Two atoms in a one-dimensional trap with a point barrier

Atoms A and B of masses 6 and 1 move on a continuous line, each in a harmonic trap with ħ = ω = 1, at whose centre sits a fixed point barrier C. Pairs repel by gδ(x − x′), with g(AB) = 5, g(AC) = 2 and g(BC) = 3. E is the second level of even parity.

Bounds are rounded outwards (lower ones down, upper ones up). Gaps come from the printed numbers.

In mass-scaled coordinates this is a plane oscillator, where a pair of reduced mass μ makes a δ line of strength γ = g√μ: 5√(6/7) = 4.6291 for AB, 2√6 = 4.8990 for AC and 3√1 = 3.0000 for BC. Each ordering fills a wedge of angle φ, with cos²φ = (6/7) × 6/6² = 1/7 (67.792°) for BAC, cos²φ = (6/7) × 1/1² = 6/7 (22.208°) for ABC and φ = 90° for ACB. Free levels are 1, 3, 3, 3, 5, 5, 5, 5, …, and hard cores on all three pairs give 1 + 180°/67.792° in BAC, so 3 ≤ E ≤ 3.656.

In the free states with (2, 0), (1, 1) and (0, 2) quanta along and across AB, √π V = 4.6291 × [[1, 0, 0], [0, 0, 0], [0, 0, 1/2]] + 4.8990 × [[19/49, −0.1414, 9/49], [−0.1414, 18/49, 0.3888], [9/49, 0.3888, 73/98]] + 3.0000 × [[73/98, −0.3888, 9/49], [−0.3888, 18/49, 0.1414], [9/49, 0.1414, 19/49]] ≈ [[8.763, −1.859, 1.451], [−1.859, 2.902, 2.329], [1.451, 2.329, 7.127]], with eigenvalues 1.176, 7.961 and 9.655, so first order estimates 3 + 1.176/√π = 3.663, beyond even the hard-core value.

Weinstein weakens each line by letting it act on only n Hermite modes. With G their free resolvent, each negative eigenvalue of 1/γ + G(ε) is a level lifted above ε. Take ε = 3.07 and the mode exp(−x²/2), which leaves 2.57 for the motion across. On one line G = Γ(−1.035)/2Γ(−0.535) = −3.9605. Between lines √π G = Σⱼ C(2j, j) 4⁻ʲ cos²ʲφ/(2j + 1 − ε):
AB and AC: −1/2.07 − (1/14)/0.07 + (3/392)/1.93 + (5/5488)/3.93 + 0.000114/5.93 + …, so the whole series gives G = −0.8459
AB and BC: −1/2.07 − (3/7)/0.07 + (27/98)/1.93 + (135/686)/3.93 + (405/2744)/5.93 + …, so G = −3.5785
AC and BC: −1/2.07, so G = −0.2726.
On AB, AC and BC, 1/γ + G = [[0.2160 − 3.9605, −0.8459, −3.5785], [−0.8459, 0.2041 − 3.9605, −0.2726], [−3.5785, −0.2726, 0.3333 − 3.9605]], with eigenvalues −7.44, −3.63 and −0.063. Of four free levels under 3.07, one can stay, so E ≥ 3.07. At 3.12, [[−2.055, −0.600, −2.130], [−0.600, −2.067, −0.266], [−2.130, −0.266, −1.937]] lifts two of four, too few.

Rayleigh–Ritz with polynomials in each wedge's polar coordinates gives upper bounds. Gaps are relative to the shift from 3, about 0.388.
n | trial functions | lower | upper | gap | time
1 | hard cores | 3.07 | 3.66 | 152% | 70 ms
2 | 19 | 3.379 | 3.410 | 8.0% | 0.11 s
4 | 61 | 3.38714 | 3.38788 | 0.19% | 0.14 s
8 | 127 | 3.38771 | 3.38785 | 0.036% | 0.36 s
16 | 271 | 3.387809 | 3.387843 | 0.0088% | 0.93 s
32 | 433 | 3.3878328 | 3.3878425 | 0.0025% | 3.4 s
So 3.3878328 ≤ E ≤ 3.3878425. Eight modes give 3.000 without AB (whose trial ⟨V⟩ is 0.105), 3.171 without AC (whose trial ⟨V⟩ is 0.086) and 3.384 without BC (whose trial ⟨V⟩ is 0.001).

The same methods enclose the other low levels of this symmetry.
level | free | bounds (lower at n = 8) | all cores hard
lowest | 1 | [2.7197, 2.7209] | 1 + 180°/90.000° ≈ 3.000 in ACB
third | 3 | [4.62423, 4.62509] | 3 + 180°/90.000° ≈ 5.000 in ACB
fourth | 3 | [4.6515, 4.6548] | 1 + 360°/90.000° ≈ 5.000 in ACB
fifth | 5 | [5.35007, 5.35048] | 3 + 180°/67.792° ≈ 5.655 in BAC
sixth | 5 | [5.878768, 5.878770] | 1 + 360°/67.792° ≈ 6.310 in BAC

Scaling all couplings:
g(AB), g(AC), g(BC) | lower at n = 16 | upper
0.5, 0.2, 0.3 | 3.0620398 | 3.0620407
2.5, 1, 1.5 | 3.251503 | 3.251527
10, 4, 6 | 3.502418 | 3.502443
50, 20, 30 | 3.6217811 | 3.6217894